Certified correlations of the spin-(½, 3/2) XXZ chain

Each cell n ∈ ℤ has spins aₙ and bₙ of lengths ½ and 3/2 (ħ = 1), and

H = Σₙ [aˣₙbˣₙ + aʸₙbʸₙ + bˣₙaˣₙ₊₁ + bʸₙaʸₙ₊₁ + 2 (aᶻₙbᶻₙ + bᶻₙaᶻₙ₊₁)].

Bound the mean of O = aˣₙaˣₙ₊₁ + aʸₙaʸₙ₊₁, averaged over n, in every ground state, and then other correlations.

Bounds, including those on probabilities, are rounded outwards (lower ones down, upper ones up). Widths and probabilities come from the printed bounds.

The spectrum of O runs from −0.5 to 0.5. A matrix-product state of bond dimension χ = 16 has energy at most U = −3.24647 per cell. A ground state of H is a trial state for H + tΣₙO, so if that operator's energy is at least L(t), then t⟨O⟩ ≥ L(t) − U.

For t = 0.5, that operator is the sum of the translates of

K = 0.15 (aˣ₁bˣ₁ + aʸ₁bʸ₁) + 0.8 (aˣ₂bˣ₂ + aʸ₂bʸ₂) + 0.05 (aˣ₃bˣ₃ + aʸ₃bʸ₃) + 0.8 (bˣ₁aˣ₂ + bʸ₁aʸ₂) + 0.2 (bˣ₂aˣ₃ + bʸ₂aʸ₃) + 2 aᶻ₂bᶻ₂ + 1.8 bᶻ₁aᶻ₂ + 0.2 bᶻ₂aᶻ₃ + 0.25 (aˣ₁aˣ₂ + aʸ₁aʸ₂) + 0.25 (aˣ₂aˣ₃ + aʸ₂aʸ₃).

The lowest sectors of K begin at −3.238 for total Sᶻ = ±1, −3.240 for ±2 and −3.238 for ±3. So ⟨O⟩ ≥ (−3.240 + 3.24647)/0.5 ≥ 0.012.

For t = −0.5, take

K = 0.45 (aˣ₂bˣ₂ + aʸ₂bʸ₂) + 0.55 (aˣ₃bˣ₃ + aʸ₃bʸ₃) + 0.55 (bˣ₁aˣ₂ + bʸ₁aʸ₂) + 0.45 (bˣ₂aˣ₃ + bʸ₂aʸ₃) + 1.9 aᶻ₂bᶻ₂ + 0.1 aᶻ₃bᶻ₃ + 0.1 bᶻ₁aᶻ₂ + 1.9 bᶻ₂aᶻ₃ − 0.5 (aˣ₂aˣ₃ + aʸ₂aʸ₃).

The lowest sectors of K begin at −3.233 for total Sᶻ = ±3/2, −3.255 for ±5/2 and −3.2604 for ±7/2. So ⟨O⟩ ≤ (−3.261 + 3.24647)/(−0.5) ≤ 0.030.

Averaged over translations, any state's density matrix on the consecutive sites a₁, b₁, a₂, b₂, a₃, b₃ (written a₁…b₃) has equal marginals on its first and last four spins. Minimizing the energy over all such matrices, at round values of t picked with hindsight from the optimization below, gives:

t | L(t) | ⟨O⟩
−0.5 | −3.2582 | ≤ 0.0235
−0.2 | −3.25106 | ≤ 0.0230
−0.1 | −3.24887 | ≤ 0.0240
0.1 | −3.24472 | ≥ 0.0175
0.2 | −3.24277 | ≥ 0.0185
0.5 | −3.2374 | ≥ 0.0181

With t optimized for each side, and shown rounded, the interval closes as follows. Each row rests on separate certificates, which are not printed. Widths are fractions of the operator's spectral range.

best cluster tried of each length, by L(0) | L(0) | best t (lower, upper) | ⟨O⟩ | width | time
a₁…b₂ | −3.2535 | 0.354, −0.98 | 0.017 to 0.053 | 3.6% | 0.1 s
b₁…b₃ | −3.24681 | 0.266, −0.268 | 0.0180 to 0.0229 | 0.49% | 0.6 s
a₁…b₃ | −3.24676 | 0.27, −0.25 | 0.0186 to 0.0229 | 0.43% | 2 s

Without any U, a₁…b₃ allows −0.354 to 0.354; with U = −2.99999 (χ = 1), −0.034 to 0.112; with U = −3.24611 (χ = 2), 0.0175 to 0.0240.

The same method bounds other means. The last two columns, from the density matrix that gives L(0) and from the trial state, are uncertified.

operator | spectral range | proved on a₁…b₃ | width | at L(0) | trial state
aˣₙbˣₙ + aʸₙbʸₙ | 2 | −0.255 to −0.231 | 1.2% | −0.243 | −0.243
aᶻₙbᶻₙ | 1.5 | −0.6942 to −0.6857 | 0.57% | −0.6900 | −0.6903
(bᶻₙ)² | 2 | 2.164 to 2.176 | 0.60% | 2.170 | 2.170
aᶻₙaᶻₙ₊₁ | 0.5 | 0.2090 to 0.2142 | 1.0% | 0.2116 | 0.2117
aˣₙaˣₙ₊₁ + aʸₙaʸₙ₊₁ | 1 | 0.0186 to 0.0229 | 0.43% | 0.0207 | 0.0195
bᶻₙbᶻₙ₊₁ | 4.5 | 2.119 to 2.137 | 0.40% | 2.128 | 2.129
bˣₙbˣₙ₊₁ + bʸₙbʸₙ₊₁ | 5.606 | 0.061 to 0.076 | 0.27% | 0.068 | 0.064
aᶻₙbᶻₙ₊₁ | 1.5 | −0.676 to −0.664 | 0.80% | −0.670 | −0.670
aˣₙbˣₙ₊₁ + aʸₙbʸₙ₊₁ | 2 | −0.031 to −0.007 | 1.2% | −0.020 | −0.010

These averages over n have consequences. The spin bₙ has z component ±3/2 with mean probability 95.7 to 96.3%.